Ground state of 7 logarithmic charges on the interval (0, 1) beside 2 fixed charges

7 classical unit charges move on the interval (0, 1), with the pair energy −ln|x − x′|. Each also has the energy U(x) = −ln|x| − 5 ln|x − 1|, from a charge 1 fixed at 0 and a charge 5 fixed at 1. Find the lowest energy E₀, and how close small clusters come to it from below.

Bounds are rounded outwards (lower ones down, upper ones up). Gaps come from the printed bounds.

With the order fixed, every term is convex, so the energy lies above its tangent plane and a stationary point is that sector's minimum. Following Stieltjes, let y = Π(x − x_i). The force on x_i from the other mobile charges is y″/(2y′), and must equal U′ = −1/x − 5/(x − 1). So (x² − x)y″ + (12x − 2)y′ vanishes at all 7 zeros of y, and is a multiple of y. The leading power fixes the factor as 126.

The operator acts as x ↦ 12x − 2, x² ↦ 26x² − 6x, x³ ↦ 42x³ − 12x², x⁴ ↦ 60x⁴ − 20x³, x⁵ ↦ 80x⁵ − 30x⁴, x⁶ ↦ 102x⁶ − 42x⁵, x⁷ ↦ 126x⁷ − 56x⁶. Matching powers from the top, each coefficient is the one before times −7/3, −21/23, −5/11, −5/21, −3/25, −1/19, −1/63, so y is proportional to the shifted Jacobi polynomial 43263x⁷ − 100947x⁶ + 92169x⁵ − 41895x⁴ + 9975x³ − 1197x² + 63x − 1, with zeros at 0.027, 0.088, 0.18, 0.297, 0.433, 0.579, 0.73.

The energy needs only symmetric functions. The discriminant Π(x_i − x_j)² is 2⁶·3⁻¹²·5⁵·7⁷·11⁻⁹·13³·19⁻⁷·23⁻¹¹, while |y(0)| = 3⁻²·11⁻¹·19⁻¹·23⁻¹ and |y(1)| = 2·3⁻²·5·13·19⁻¹·23⁻¹. So
E₀ = −8 ln 2 + 18 ln 3 − 7.5 ln 5 − 3.5 ln 7 + 5.5 ln 11 − 6.5 ln 13 + 9.5 ln 19 + 11.5 ln 23,
which lies between 55.894980 and 55.894981.

Cluster bounds, for comparison. Averaging over all subsets of m charges, E is 42/(m(m − 1)) times the mean energy of a subset in the weaker field tU, with t = (m − 1)/6. The same equation gives a subset's minimum. The last column is the gap per pair, relative to the unit coupling.
m | t | polynomial | best positions | minimum | factor | lower bound | gap
2 | 1/6 | 27x² − 18x + 1 | 0.061, 0.605 | 1.98521 | 21 | 41.689 | 68%
3 | 1/3 | 567x³ − 567x² + 135x − 5 | 0.045, 0.296, 0.659 | 6.91674 | 7 | 48.417 | 36%
4 | 1/2 | 495x⁴ − 660x³ + 270x² − 36x + 1 | 0.037, 0.187, 0.421, 0.688 | 14.74367 | 7/2 | 51.602 | 20%
5 | 2/3 | 15309x⁵ − 25515x⁴ + 14742x³ − 3510x² + 315x − 7 | 0.032, 0.136, 0.297, 0.495, 0.706 | 25.50142 | 21/10 | 53.552 | 11%
6 | 5/6 | 747954x⁶ − 1495908x⁵ + 1115370x⁴ − 385560x³ + 62370x² − 4158x + 77 | 0.029, 0.107, 0.225, 0.375, 0.544, 0.72 | 39.21322 | 7/5 | 54.898 | 4.7%